Quantum Max Cut on a polyhedron of 8 triangles and 6 quadrilaterals

On 12 qubits, hᵢⱼ = (1 − SWAPᵢⱼ)/2 projects on a singlet. Bound the top eigenvalue λ of Σ hᵢⱼ over the 24 edges 1–2, 1–6, 1–9, 2–3, 2–10, 3–4, 3–6, 3–10, 3–11, 4–5, 4–11, 5–6, 5–7, 6–7, 6–9, 7–8, 7–9, 7–11, 8–9, 8–12, 9–10, 10–11, 10–12, 11–12.

Bounds are rounded outwards (lower ones down, upper ones up). Percentages come from the printed bounds, and the share of λ that the matching achieves is rounded down.

Any state's score bounds λ from below. A maximum cut, {1,3,5,9,11,12} | {2,4,6,7,8,10}, misses 1–9, 2–10, 3–11, 6–7, 7–8, 11–12, and scores 18/2 as a product state. Singlets on the matching 1–6, 2–3, 4–11, 5–7, 8–12, 9–10 leave 1/4 on the other edges, and score 6 + 18/4 = 10.5.

From above, a star of d edges has Σh ≤ (d+1)/2, so the positive parts of 2⟨h⟩ − 1 form a fractional matching. Its dual, yᵢ + yⱼ ≥ 1 with y = 1/2 on every vertex, gives λ ≤ (24 + 6)/2 = 15.

Squares of Hermitian operators are nonnegative, and expand by h² = h and {hᵢⱼ, hᵢₖ} = (hᵢⱼ + hᵢₖ − hⱼₖ)/2. Images are under the 12 symmetries generated by (3 10)(4 12)(5 8)(6 9), (1 2)(3 6)(4 5)(7 11)(8 12)(9 10) and (1 4)(2 5)(3 6)(7 10)(8 12)(9 11).
  (2 − (h₁,₂ + h₁,₆ + h₁,₉))² = 4 − 2(h₁,₂ + h₁,₆ + h₁,₉) − 0.5(h₂,₆ + h₂,₉ + h₆,₉), weight 22, 6 images
  (6 − 2(h₁,₆ + h₅,₆ + h₆,₇ + h₆,₉) − 3h₃,₆)² = 36 − 11(h₁,₆ + h₅,₆ + h₆,₇ + h₆,₉) − 15h₃,₆ − 3(h₁,₃ + h₃,₅ + h₃,₇ + h₃,₉) − 2(h₁,₅ + h₁,₇ + h₁,₉ + h₅,₇ + h₅,₉ + h₇,₉), weight 3, 6 images
  (3 − 2(h₁,₆ + h₁,₉ + h₆,₉))² = 9 − 6(h₁,₆ + h₁,₉ + h₆,₉), weight 1, 6 images
The weighted sum is ≥ 0, with constant 6×22×4 + 6×3×36 + 6×9 = 1230. Dropping non-edges, each coefficient of −h should reach 89:
  1–2, 4–5, 8–12: 2×22×2 = 88, short by 1 each
  12 edges like 1–6: 22×2 + 3×11 + 3×2 + 6 = 89
  3–6, 7–11, 9–10: 2×3×15 = 90
  3–10, 3–11, 6–7, 6–9, 7–9, 10–11: 22×0.5 + 2×3×11 + 3×2 + 6 = 89
Since h ≤ 1, λ ≤ (1230 + 3)/89 < 13.8540.

Diagonalization certifies 12.72101 ≤ λ ≤ 12.72102. Measured from the lower end, the stars are 18% off and these squares 8.9%. At level k of a hierarchy, a semidefinite program finds the best sum of squares of degree-k polynomials in Paulis or swaps:
  Pauli level 1 (10 moments): λ ≤ 17.2501, 36% off
  swap level 1 (160 moments): λ ≤ 12.9537, 1.8% off
  Pauli level 2 (160 moments, 0.2 s): λ ≤ 12.8245, 0.81% off
  swap level 1 plus products of two edges (976 moments, 4 s): λ ≤ 12.72102, <0.001% off

Uncertified ⟨h⟩ at swap level 1 (in brackets, the top eigenstate), for one edge of each symmetry class: 0.81 (0.83) on 1–2, 0.50 (0.48) on 1–6, 0.73 (0.77) on 3–6, 0.38 (0.37) on 3–10.

Total spin 6 scores 0. For each lower total spin S, the top eigenvalue, and its bound from swap level 1 with ⟨hS²⟩ = S(S+1)⟨h⟩ imposed:
  S = 5, irrep [11,1], dimension 12 − 1 = 11: x/2 ≈ 3.651, where x² − 11x + 27 = 0; bound 3.763
  S = 4, irrep [10,2], dimension 66 − 12 = 54: 6.726; bound 7.034
  S = 3, irrep [9,3], dimension 220 − 66 = 154: 9.120; bound 9.521
  S = 2, irrep [8,4], dimension 495 − 220 = 275: 10.647; bound 11.271
  S = 1, irrep [7,5], dimension 792 − 495 = 297: 11.770; bound 12.417
  S = 0, irrep [6,6], dimension 924 − 792 = 132: 12.721; bound 12.950
Only S = 0 has a bound reaching λ.

By the printed squares alone, the matching achieves 10.5/13.8540 ≥ 75.7% of λ.